Eleven impenetrable particles of unequal masses

Point particles of masses 3, 2, 1, 3, 4, 4, 2, 3, 1, 4 and 4 keep that order in a hard box of length 1. H = −Σ(1/mᵢ)∂ᵢ², and ψ vanishes at every contact, so this is a billiard in an 11-simplex. Bound its ground energy E, in units of π².

Bounds are rounded outwards (lower ones down, upper ones up). Percentages come from the printed bounds.

Equal masses m are free fermions with E = 506/m, and adding mass lowers E, so 253/2 ≤ E ≤ 506.

Let s₀, …, s₁₁ be the gaps. Their product φ is positive, and its local energy Hφ/φ, whose minimum is a lower bound (Barta), is 2/(3s₀s₁) + 1/(s₁s₂) + 2/(s₂s₃) + 2/(3s₃s₄) + 1/(2s₄s₅) + 1/(2s₅s₆) + 1/(s₆s₇) + 2/(3s₇s₈) + 2/(s₈s₉) + 1/(2s₉s₁₀) + 1/(2s₁₀s₁₁). Apply AM–GM with the weights (6, 4, 7, 4, 4, 3, 6, 3, 8, 3, 5)/53. The resulting monomial is least at s = (6, 10, 11, 11, 8, 7, 9, 9, 11, 11, 8, 5)/106, so π²E ≥ 8×53³/(5⁵·6⁶·7¹⁴·8²⁸·9²¹·10¹⁰·11⁴⁴·12¹⁶·16⁴·18⁶·20⁵)^(1/53), or E ≥ 130.1.

Dropping the kinetic energy of every (k + 1)-th particle turns it into a wall that may stand anywhere. A block between walls costs e/length², and by Hölder the blocks together cost at least (Σ∛e)³. Unequal blocks are triangles and tetrahedra, certified by finite elements. Their e and all cube roots are rounded down.

k | frozen particles | blocks' masses and e | cost
1 | 1, 3, 5, 7, 9, 11 | (2) 1/2; (3) 1/3; (4) 1/4; (3) 1/3; (4) 1/4 | (0.793 + 0.693 + 0.629 + 0.693 + 0.629)³ ≥ 40.60
1 | 2, 4, 6, 8, 10 | (3) 1/3; (1) 1; (4) 1/4; (2) 1/2; (1) 1; (4) 1/4 | (0.693 + 1 + 0.629 + 0.793 + 1 + 0.629)³ ≥ 106.7
2 | 1, 4, 7, 10 | (2, 1) 3.643; (4, 4) 5/4; (3, 1) 3.111; (4) 1/4 | (1.538 + 1.077 + 1.459 + 0.629)³ ≥ 104.0
2 | 2, 5, 8, 11 | (3) 1/3; (1, 3) 3.111; (4, 2) 1.821; (1, 4) 2.812 | (0.693 + 1.459 + 1.221 + 1.411)³ ≥ 109.4
2 | 3, 6, 9 | (3, 2) 2.062; (3, 4) 1.450; (2, 3) 2.062; (4, 4) 5/4 | (1.272 + 1.131 + 1.272 + 1.077)³ ≥ 107.3
3 | 1, 5, 9 | (2, 1, 3) 7.924; (4, 2, 3) 4.873; (4, 4) 5/4 | (1.993 + 1.695 + 1.077)³ ≥ 108.1
3 | 2, 6, 10 | (3) 1/3; (1, 3, 4) 6.752; (2, 3, 1) 8.346; (4) 1/4 | (0.693 + 1.890 + 2.028 + 0.629)³ ≥ 143.8
3 | 3, 7, 11 | (3, 2) 2.062; (3, 4, 4) 3.888; (3, 1, 4) 6.515 | (1.272 + 1.572 + 1.867)³ ≥ 104.5
3 | 4, 8 | (3, 2, 1) 8.116; (4, 4, 2) 4.581; (1, 4, 4) 6.327 | (2.009 + 1.660 + 1.849)³ ≥ 168.0

Each particle moves in k of its k + 1 rows, so E ≥ 40.60 + 106.7 ≥ 147.3, E ≥ (104.0 + 109.4 + 107.3)/2 ≥ 160.3 and E ≥ (108.1 + 143.8 + 104.5 + 168.0)/3 ≥ 174.8. From above, try Πsᵃ, with a power a for each gap.

gap | adjacent Σ1/m | a | Σ(1/m)/(2a − 1) | mean s
s₀ | 1/3 | 5/4 | 2/9 | 3.5/47 = 0.074
s₁ | 1/3 + 1/2 = 5/6 | 3/2 | 5/12 | 4/47 = 0.085
s₂ | 1/2 + 1 = 3/2 | 7/4 | 3/5 | 4.5/47 = 0.096
s₃ | 1 + 1/3 = 4/3 | 7/4 | 8/15 | 4.5/47 = 0.096
s₄ | 1/3 + 1/4 = 7/12 | 5/4 | 7/18 | 3.5/47 = 0.074
s₅ | 1/4 + 1/4 = 1/2 | 5/4 | 1/3 | 3.5/47 = 0.074
s₆ | 1/4 + 1/2 = 3/4 | 3/2 | 3/8 | 4/47 = 0.085
s₇ | 1/2 + 1/3 = 5/6 | 3/2 | 5/12 | 4/47 = 0.085
s₈ | 1/3 + 1 = 4/3 | 7/4 | 8/15 | 4.5/47 = 0.096
s₉ | 1 + 1/4 = 5/4 | 7/4 | 1/2 | 4.5/47 = 0.096
s₁₀ | 1/4 + 1/4 = 1/2 | 5/4 | 1/3 | 3.5/47 = 0.074
s₁₁ | 1/4 | 1 | 1/4 | 3/47 = 0.064

With Σ(2a + 1) = 47 and the fourth column's sum, Dirichlet's integral gives π²E ≤ 46×45×(353/72)/4. A polynomial factor improves on it:

degree | terms | E ≤ | excess over 174.8 | time
0 | 1 | 257.1 | 47% | 5 ms
1 | 12 | 253.5 | 45% | 6 ms
2 | 78 | 234.9 | 34% | 20 ms
3 | 364 | 229.3 | 31% | 0.3 s

So 174.8 ≤ E ≤ 229.3, where the lower bound is that of k = 3. The last trial state has the mean gaps (0.064, 0.086, 0.104, 0.101, 0.076, 0.073, 0.083, 0.086, 0.099, 0.098, 0.072, 0.058).